The ground-state spin of Mn₈ as an 8-site fragment of the face-centred cubic lattice

All 8 sites are Mn³⁺ (s = 2). H = Σ J Sᵢ·Sⱼ over 15 bonds (model values, cm⁻¹):
J = 12 on 2–3, 2–7, 3–4, 3–6, 6–7
J = 10 on 1–2, 1–5, 1–6, 2–6, 3–7
J = −8 on 2–5, 4–7, 4–8, 5–6, 7–8
Without diagonalizing, which total spin from 0 to 16 has the least energy E(S)? M is the total Sᶻ.

Bounds are rounded outwards (lower ones down, upper ones up) unless marked “about”. Differences and the percentage come from the printed bounds.

Lieb–Mattis fails on the loop 1–2–6–1, with its 3 antiferromagnetic bonds. A best collinear state turns 2, 5, 6 down and frustrates 2–6, 3–4, 3–7, for an energy −600 + 2×128 = −344 and |M| = 4.

S(A) sums the spins on the sites A, and a ⊗ b → c gives the sizes of two spins and of their sum. In a coupled state Sᵢ acts as gᵢS(A) (projection theorem), with g = 1 at first. Joining A to B adds the energy K times the product S(A)·S(B), where K = Σ J gᵢgⱼ over the bonds between them:
  Align S(2,5,6) to 6: g = 1/3, inner bonds −2×8×4 + 10×4 = −24.
  Align S(7,8) to 4: g = 1/2, inner bonds −8×4 = −32.
  S₁ with S(2,5,6), 2 ⊗ 6 → 4: product (20 − 6 − 42)/2 = −14, K = 3×10×(1/3) = 10, energy −140; g scales by (6 − 14)/20 = −2/5 and 7/5.
  S(1,2,5,6) with S(7,8), 4 ⊗ 4 → 4: product (20 − 20 − 20)/2 = −10, K = 2×12×(7/15)×(1/2) = 5.6, energy −56; g scales by 1/2 and 1/2.
  S(1,2,5,6,7,8) with S₄, 4 ⊗ 2 → 6: product (42 − 20 − 6)/2 = 8, K = −2×8×(1/4) = −4, energy −32; g scales by (20 + 8)/42 = 2/3 and 1/3.
  S(1,2,4…8) with S₃, 6 ⊗ 2 → 4: product (20 − 42 − 6)/2 = −14, K = 2×12×(7/45) + 12×(1/3) + 10×(1/6) = 9.4, energy −131.6.
So min E ≤ −24 − 2×32 − 140 − 56 − 131.6 = −415.6, with S = 4. A matrix-product state certifies E(4) ≤ −445.86. Any sector with a lower bound above that is out.

Split H − 55M into solvable pieces, whose minima add up to a lower bound. M′ is a piece's own M:
  2.5 S₁·S₂ − 5M′ is least at 2 ⊗ 2 → 1: 2.5×(−5) − 5×1 = −17.5; likewise S₁·S₆
  5 S₁·S₅ − 15M′ is least at 2 ⊗ 2 → 2: 5×(−3) − 15×2 = −45
  −8 S₂·S₅ is least at 2 ⊗ 2 → 4: 8×(−4) = −32; likewise S₅·S₆
  12 S₃·S₄ − 23M′ is least at 2 ⊗ 2 → 1: 12×(−5) − 23×1 = −83
  −8 S₄·S₇ is least at 2 ⊗ 2 → 4: 8×(−4) = −32
  −8 S₄·S₈ − 32M′ is least at 2 ⊗ 2 → 4: 8×(−4) − 32×4 = −160
  −8 S₇·S₈ − 17M′ is least at 2 ⊗ 2 → 4: 8×(−4) − 17×4 = −100
  2.5 S₁·S(2,5) − 10M′ is least at 2 ⊗ 4 → 3: 2.5×(−7) − 10×3 = −47.5; likewise S₁·S(5,6)
  S₁·S(2,6) is least at 2 ⊗ 4 → 2: −10
  5 S(2,3,6,7)² − 30M′ is least at spin 2: 5×6 − 30×2 = −30
  2 S(1,3)·S(2,6) − 2M′ is least at 4 ⊗ 4 → 0: 2×(−20) − 2×0 = −40
  2 S(1,7)·S(2,6) − 8M′ is least at 4 ⊗ 4 → 3: 2×(−14) − 8×3 = −52
Bonds in several pieces get their full J: 2×2.5 + 2×2 + 1 = 10 on 1–2; 5 + 2×2.5 = 10 on 1–5; 10 + 2 = 12 on 2–3, 2–7 (and bonds equivalent by symmetry). The pieces' fields total 15 + 2×10 + 8 + 2×5 + 2 = 55 on 1; 30 + 10 + 8 + 5 + 2 = 55 on 2, 6; 30 + 23 + 2 = 55 on 3; 32 + 23 = 55 on 4; 15 + 2×10 = 35 on 5; 30 + 17 + 8 = 55 on 7; 32 + 17 = 49 on 8. The field missing on single spins costs at most 20×2 + 6×2 = 52. Subtract the squares' s(s+1) terms, 120. The sum is −2×17.5 − 45 − 2×32 − 83 − 32 − 160 − 100 − 2×47.5 − 10 − 30 − 40 − 52 − 52 − 120 = −918, so at M = S, E(S) ≥ −918 + 55S. That reaches −445.86 at S ≈ 8.58, and excludes S ≥ 9.

A moment bound minimizes ⟨H⟩ requiring only ⟨O†O⟩ ≥ 0 for spin polynomials O of a given degree (at degree 3, scalars and vectors on connected sites), and that S² acts as S(S+1) in the moments used. Optimality adds two facts about a sector's lowest state: ⟨[H, Sᵢ·Sⱼ×Sₖ]⟩ = 0, and ⟨[O, [H, O]]⟩ ≥ 0 for O = Σ c Sᵢ·Sⱼ. Certified bounds on E(S) (costs are for S = 4), with a dash where one wasn't run:
S | multiplets | degree 1 (22 moments, <0.1 s) ≥ | degree 2 (296, 0.1 s) ≥ | + optimality (296, 0.3 s) ≥ | + degree 3 (1503, 2 s) ≥ | trial ≤
0 | 1085 | −514.03 | −402.56 | – | – | –
1 | 3080 | −561.18 | −428.63 | – | – | –
2 | 4600 | −579.75 | −442.11 | – | – | –
3 | 5460 | −589.50 | −447.91 | −447.27 | −445.27 | −445.09
4 | 5620 | −593.55 | −448.71 | −448.11 | −446.02 | −445.86
5 | 5180 | −592.64 | −444.38 | −443.85 | −441.85 | −441.70
6 | 4340 | −586.36 | −433.54 | – | – | –
7 | 3325 | −573.58 | −414.32 | – | – | –
8 | 2331 | −552.57 | −384.38 | – | – | –
The spins not listed are already excluded.

Degree 1 removes none; degree 2 removes S = 0, 1, 2 and 5 to 8; optimality removes none; degree 3 removes S = 3. E(4) is enclosed to 0.16 cm⁻¹ (0.036% of 445.86). So the ground state has S = 4, as the collinear state suggests. The lowest level of another spin lies between −445.27 + 445.86 = 0.59 and −445.09 + 446.02 = 0.93 cm⁻¹ higher. In H − hM, no higher spin crosses before h = −441.85 + 445.86 = 4.01 cm⁻¹, about 4.3 T at g = 2 (0.9337 cm⁻¹ per tesla).

Uncertified mean ⟨Sᶻᵢ⟩ at M = S = 4 in the last relaxation (trial state in brackets): −0.31 (−0.31) on {1}, 0.36 (0.36) on {2,6}, −1.33 (−1.33) on {3}, 1.79 (1.79) on {4}, 0.42 (0.42) on {5}, 1.02 (1.02) on {7}, 1.69 (1.69) on {8}.